The spin of four strongly repelling electrons on a seven-site cluster with 11 bonds

The seven sites have one orbital each, and the 11 bonds are 1–2–…–7, 1–5, 2–4, 2–5, 2–7 and 4–6. The Hamiltonian is H = −t Σ hᵢⱼ + U Σ nᵢ↑nᵢ↓, where hᵢⱼ = Σσ (c†ᵢσ cⱼσ + h.c.) hops along a bond. Here t = −1, so energies are in units of |t|.

This finite Hubbard model holds four electrons, and E(S) is its lowest energy with total spin S. Which spin does the ground state have at large U, and from which U on can that be proved?

Each U that suffices for the proof is rounded up, as are bounds marked ≤. Ratios come from the printed numbers.

The one-electron levels are −2.23213, −1.61803, −1.24399, 0.27353, 0.61803, 0.76630 and 3.43629. The fully polarized state fills the lowest four, for an energy of −4.8206 at any U. Let T be the hopping, P project on states with no doubly occupied site, and Q = 1 − P. At U = ∞ only PTP is left.

S | multiplets in P | in Q | lowest of T | lowest of PTP
0 | 70 | 126 | −7.7003 | −5.25078
1 | 105 | 105 | −7.3263 | −5.35424
2 | 35 | 0 | −4.8206 | −4.82062

The triplet wins at U = ∞, and since that state feels no repulsion, its energy E* ≈ −5.35424 is an upper bound at every U. For another spin, let γ be the height of PTP above E*, and κ the depth of T below E*, so that Q(H − E*)Q ≥ U − κ. With B = QTP, the Schur complement shows that this spin lies above E* once U > κ + ‖B(PTP − E*)⁻¹B†‖, and more crudely once U > κ + ‖B‖²/γ. For S = 0 the crude value is about 2.3461 + 20.75/0.10346. Keeping all of QHQ gives the exact U at which the spin passes E*. Each value is rounded up and verified (0.04 s in all), and covers every larger U. S = 2 has no states in Q, and stays above E*.

S | κ | γ | ‖B‖² | U that suffices: crude | with the resolvent | with all of QHQ
0 | 2.3461 | 0.10346 | 20.75 | 203 | 63.4 | 58.4

So the ground state is a triplet for every U ≥ 58.4. The crude test asks for 3.5 times that, and the resolvent for 1.09 times. The triplet's own energy is lower at finite U, and an upper bound found at one U holds for all smaller U. Using it in place of E* extends the proof a step at a time.

from U | E(1) ≤ | first other spin to reach it | proved down to U
58.4 | −5.4487 | 0 | 29.7
29.7 | −5.5360 | 0 | 20.1
20.1 | −5.6168 | 0 | 15.3
15.3 | −5.6913 | 0 | 12.4
12.4 | −5.7604 | 0 | 10.4
10.4 | −5.8267 | 0 | 8.97
8.97 | −5.8885 | 0 | 7.9
7.9 | −5.9459 | 0 | 7.08

Together these prove S = 1 for all U ≥ 7.08, where we stop. Uncertified values of E(S) − E*, for the spins that depend on U, are:

U | S = 0 | S = 1
2 | −1.395 | −1.323
5 | −0.792 | −0.826
10 | −0.423 | −0.488
20 | −0.182 | −0.264
50 | −0.017 | −0.110
100 | 0.042 | −0.056
200 | 0.073 | −0.028

Other electron numbers N < 7 go the same way. Near ties at U = ∞ are left undecided.

N | E* | other S | κ | γ | ‖B‖² | U with the resolvent | with all of QHQ
2 | −3.8502 (S = 1) | 0 | 0.6141 | 0.4115 | 14.72 | 9.87 | 5.41
3 | −5.0941 (S = 3/2) | 1/2 | 0.9882 | 0.3000 | 16.25 | 14.8 | 10.5
5 | −4.634 (S = 1/2 or 3/2, within 0.01) | – | – | – | – | – | –
6 | −3.4363 (S = 3) | 0 | 6.7520 | 0.4113 | 23.34 | 39.5 | 31.9
6 | the same | 1 | 5.2345 | 0.2109 | 21.73 | 41.9 | 35.6
6 | the same | 2 | 2.9984 | 0.0854 | 15.62 | 49.1 | 45.1